Local-energy lower bounds in the M = 0⁻ sector of charges −2, −3, +3 with masses 6, 1, 6 in a plane

Particles 1, 2 and 3 have charges −2, −3, +3 and masses 6, 1, 6, and move in a continuous plane, with 1/r potentials. With ħ = 1,
H = p₁²/12 + p₂²/2 + p₃²/12 − 6/r₁ − 9/r₂ + 6/r₁₂,
where r₁ and r₂ are measured from particle 3 and p₃ = −p₁ − p₂.
The M = 0⁻ sector has angular momentum 0 and odd parity under reflection. It has no s orbitals, so its continuum starts at E∞ = −24, the 2p energy of the pair (1, 3), whose reduced mass is 3. Bound the bottom E₁ of its spectrum from below without knowing any higher level, with gaps relative to the binding energy B = E∞ − E₁.

Bounds and the final range are rounded outwards (lower ends down, upper ends up). Gaps come from the printed numbers.

Barta's inequality. Every function of the sector is A times a function of r₁, r₂, r₁₂, with A = x₁y₂ − y₁x₂. Take φ = N exp(−S) with N = A, which needn't be normalizable. Writing ψ = φf gives ⟨H⟩ = ∫ |φ|² Σᵢ|∇ᵢf|²/(2mᵢ) + ⟨Hφ/φ⟩, so E₁ is at least the infimum of the local energy Hφ/φ = V + Σᵢ(ΔᵢS − |∇ᵢS|² + 2∇ᵢS·∇ᵢN/N)/(2mᵢ), as the kinetic energy annihilates N. The poles of the potential V cancel if S's slope in each distance is exactly that pair's reduced mass times its attraction, divided by ½ (in a plane) plus the order of N's zero where that pair meets, here 3 × 6/1.5, (6/7) × 9/1.5 and −(6/7) × 6/1.5. That gives S₀ = 12r₁ + (36/7)r₂ − (24/7)r₁₂ and, with θᵢ the angle at particle i,
Hφ/φ = −324/7 + (48/7) cos θ₁ + (864/49) cos θ₂ − (72/7) cos θ₃.
This is least on a straight line, since a stationary triangle would need all three cosines' coefficients to share a strict sign. With particle 1, 2 or 3 in the middle it is −2244/49, −3300/49 or −564/49, so E₁ ≥ −3300/49. Dropping the repulsion and p₃² gives −66, which is better. From above, 126 Hylleraas terms give E₁ ≤ −26.0368, which sets the scale B ≈ 2.037.

Cubic corrections. Take S = S₀ + P/(ℓ² + r₁² + r₂²) with ℓ = 0.3, where the cubic P leaves those slopes unchanged wherever two particles meet. Hφ/φ is concave in P, so the best P solves a convex problem. Its terms were dropped one at a time, always the one least missed on a sample of triangles. The table admits them in the reverse order, and gives the best bound so far:
term added | E₁ ≥ | gap/B
r₁₂² | −3300/49 | 20
r₁(r₂² − r₁₂²) | −54 | 14
r₂³ | −48 | 11
r₁³ | −47.3 | 10
r₂(r₁² − r₁₂²) | −44.3 | 9.0
r₁₂³ | −44 | 8.8
[r₁r₂(r₁ + r₂ − r₁₂) + r₁₂(r₁² + r₂²)/2] | −36.5 | 5.1
r₁₂(r₁² − r₂²) | −35.28 | 4.5
r₁² | −34.71 | 4.3
r₂² | −33.83 | 3.8
With all the terms, ℓ = 0.1 gives −35.37, ℓ = 0.6 gives −33.77 and ℓ = 2 gives −45.6.

Certificates. Clearing denominators turns Hφ/φ − E into a polynomial of degree 11, and its Bernstein coefficients are checked to be nonnegative on boxes of size and shape that cover all triangles, however large. With P's coefficients rounded, which can cost a little,
P = 0.35r₁₂² − 2.5r₁(r₂² − r₁₂²) proves E₁ ≥ −54.1;
P = 0.601r₁₂² − 5.58r₁³ − 5.06r₂³ − 3.58r₁₂³ − 5.33r₁(r₂² − r₁₂²) − 5.63r₂(r₁² − r₁₂²) + 5.82[r₁r₂(r₁ + r₂ − r₁₂) + r₁₂(r₁² + r₂²)/2] proves E₁ ≥ −36.5;
P = 1.28r₁² + 0.932r₂² + 0.217r₁₂² − 5.4r₁³ − 5.07r₂³ − 2.45r₁₂³ − 4.24r₁(r₂² − r₁₂²) − 4.57r₂(r₁² − r₁₂²) − 0.661r₁₂(r₁² − r₂²) + 4.34[r₁r₂(r₁ + r₂ − r₁₂) + r₁₂(r₁² + r₂²)/2] proves E₁ ≥ −33.93. On a few triangles, the local energy of S₀ compares as follows with that for the last P, whose three parts use the unrounded slopes:
r₁, r₂, r₁₂ | Hφ/φ for S₀ | S's three slopes | V | terms linear in S | quadratic term | Hφ/φ
0.1, 0.2, 0.1 | −45.8 | 12.3, 3.86, −1.44 | −45.0 | 69.5 | −40.5 | −16.0
0.1, 0.2, 0.2 | −31.7 | 12.5, 4.65, −0.789 | −75.0 | 90.2 | −37.7 | −22.5
0.1, 0.5, 0.4 | −45.8 | 11.9, 0.799, 1.34 | −63.0 | 65.8 | −24.9 | −22.1
0.2, 0.1, 0.1 | −67.3 | 10.9, 5.21, −1.77 | −60.0 | 84.5 | −52.9 | −28.4
0.2, 0.3, 0.4 | −23.6 | 11.4, 3.72, 0.333 | −45.0 | 41.7 | −29.5 | −32.8
0.2, 1, 1 | −29.3 | 12.0, −0.0597, 1.83 | −33.00 | 31.74 | −26.17 | −27.43
0.3, 0.4, 0.5 | −28.1 | 9.95, 2.56, 1.12 | −30.50 | 23.34 | −24.46 | −31.62
0.5, 0.2, 0.4 | −52.1 | 6.93, 5.21, 0.470 | −42.0 | 50.5 | −27.6 | −19.1

What holds the cubic bound down at ℓ = 0.3. The dual optimum (uncertified) is a distribution over the triangles where Hφ/φ is least. Each row merges nearby triangles and shows the heaviest:
weight | r₁, r₂, r₁₂
51% | 0.245, 0.398, 0.541
16% | infinitely large, as 1.00 : 1.00 : ≈ 0 (flat)
15% | ≈ 0, 0.332, 0.332 (flat)
6% | infinitely large, as 1.00 : ≈ 0 : 1.00 (flat)
6% | 0.122, 0.122, ≈ 0 (flat)
5% | infinitely large, as 0.84 : 0.31 : 1.00
1% | all others

Higher degrees. Take S = S₀ + P/(ℓ² + r₁² + r₂²)ⁿ, with P of degree 2n + 1 and ℓ from a coarse scan:
n | coefficients | ℓ | E₁ ≥ | gap/B | seconds
1 | 10 | 0.6 | −33.77 | 3.8 | 0.8
2 | 40 | 0.3 | −26.494 | 0.22 | 7
3 | 98 | 0.2 | −26.0989 | 0.030 | 70
So −26.0989 ≤ E₁ ≤ −26.0368. The binding energy lies between 2.0368 and 2.0989.